A relativistic kinetic energy with a linear-plus-cubic potential in three dimensions

(a) A particle in three dimensions has H = √(p² + M²) + V with M = 0 and V = r³/4 + r/4 (ħ = c = 1). Enclose its lowest energy E₀.
(b) As in (a), with V = r³ + r/4.

Bounds are rounded outwards (lower ones down, upper ones up), and Kato's constant is rounded down. Gaps and percentages come from the rounded numbers as printed.

(a) As e^(−t|p|) preserves positivity, Barta's |p| ≥ (|p|φ)/φ holds for φ > 0. On the Poisson kernel b(b² + r²)^(−2), and on its integral over b, |p| acts as −∂/∂b.

Kato's inequality has the constant 2/π > 5/8 here, so |p| ≥ (5/8)/r. With U = V + (5/8)/r,
  r(U − 11/10) = r⁴/4 + r²/4 − 11r/10 + 5/8 = (1/4)(r² − 3/4)² + (5/8)(r − 22/25)² + 3/8000 ≥ 0
so E₀ ≥ 11/10 = 1.1.

φ = (1 + r²)^(−1) gives |p| ≥ 2/(1 + r²). With U = V + 2/(1 + r²),
  (r² + 1)(U − 3/2) = r⁵/4 + r³/2 − 3r²/2 + r/4 + 1/2 = (r − 1)²(r³/4 + r²/2 + 5r/4 + 1/2) ≥ 0
so E₀ ≥ 3/2 = 1.5.

φ = (25/9 + r²)^(−2) gives |p| ≥ (5 − 3r²/5)/(25/9 + r²). With U = V + (5 − 3r²/5)/(25/9 + r²),
  (9r² + 25)(U − 33/20) = 9r⁵/4 + 17r³/2 − 81r²/4 + 25r/4 + 15/4 = (r − 1)²(9r³/4 + 9r²/2 + 61r/4 + 21/8) + (25/8)(r − 3/5)² ≥ 0
so E₀ ≥ 33/20 = 1.65.

Upper bound. The state ψ = e^(−a²r²/2) has ⟨H⟩ = 2a/√π + 1/(√π·a³) + 1/(2√π·a). That is least near a = 1.16, and a = 5/4 gives E₀ ≤ 5/(2√π) + 64/(125√π) + 2/(5√π) = 853/(250√π) < 1.926.

So 1.650 ≤ E₀ ≤ 1.926, a gap of 14% of the height above M + min V (1.91). Numerically (uncertified) E₀ ≈ 1.9125. On the same scale the lower bounds 1.100, 1.500 and 1.650 miss it by 43%, 22% and 14%, and the upper by 0.71%.

(b) Kato's inequality has the constant 2/π > 5/8 here, so |p| ≥ (5/8)/r. With U = V + (5/8)/r,
  r(U − 11/8) = r⁴ + r²/4 − 11r/8 + 5/8 = r(r − 2/3)²(r + 4/3) + (19/12)(r − 5/8)² + 5r/432 + 5/768 ≥ 0
so E₀ ≥ 11/8 > 1.37.

φ = (4/9 + r²)^(−1) gives |p| ≥ (4/3)/(4/9 + r²). With U = V + (4/3)/(4/9 + r²),
  (9r² + 4)(U − 15/8) = 9r⁵ + 25r³/4 − 135r²/8 + r + 9/2 = (r − 3/4)²(9r³ + 27r²/2 + 343r/16 + 123/16) + 121r/256 + 45/256 ≥ 0
so E₀ ≥ 15/8 > 1.87.

φ = (1 + r²)^(−2) gives |p| ≥ (3 − r²)/(1 + r²). With U = V + (3 − r²)/(1 + r²),
  (r² + 1)(U − 17/8) = r⁵ + 5r³/4 − 25r²/8 + r/4 + 7/8 = (r − 5/6)²(r³ + 5r²/3 + 10r/3 + 63/50) + 71r²/5400 + 19r/540 ≥ 0
so E₀ ≥ 17/8 > 2.12.

Upper bound. The state ψ = e^(−a²r²/2) has ⟨H⟩ = 2a/√π + 4/(√π·a³) + 1/(2√π·a). That is least near a = 1.61, and a = 3/2 gives E₀ ≤ 3/√π + 32/(27√π) + 1/(3√π) = 122/(27√π) < 2.55.

So 2.12 ≤ E₀ ≤ 2.55, a gap of 17% of the height above M + min V (2.53). Numerically (uncertified) E₀ ≈ 2.531. On the same scale the lower bounds 1.37, 1.87 and 2.12 miss it by 46%, 26% and 16%, and the upper by 0.75%.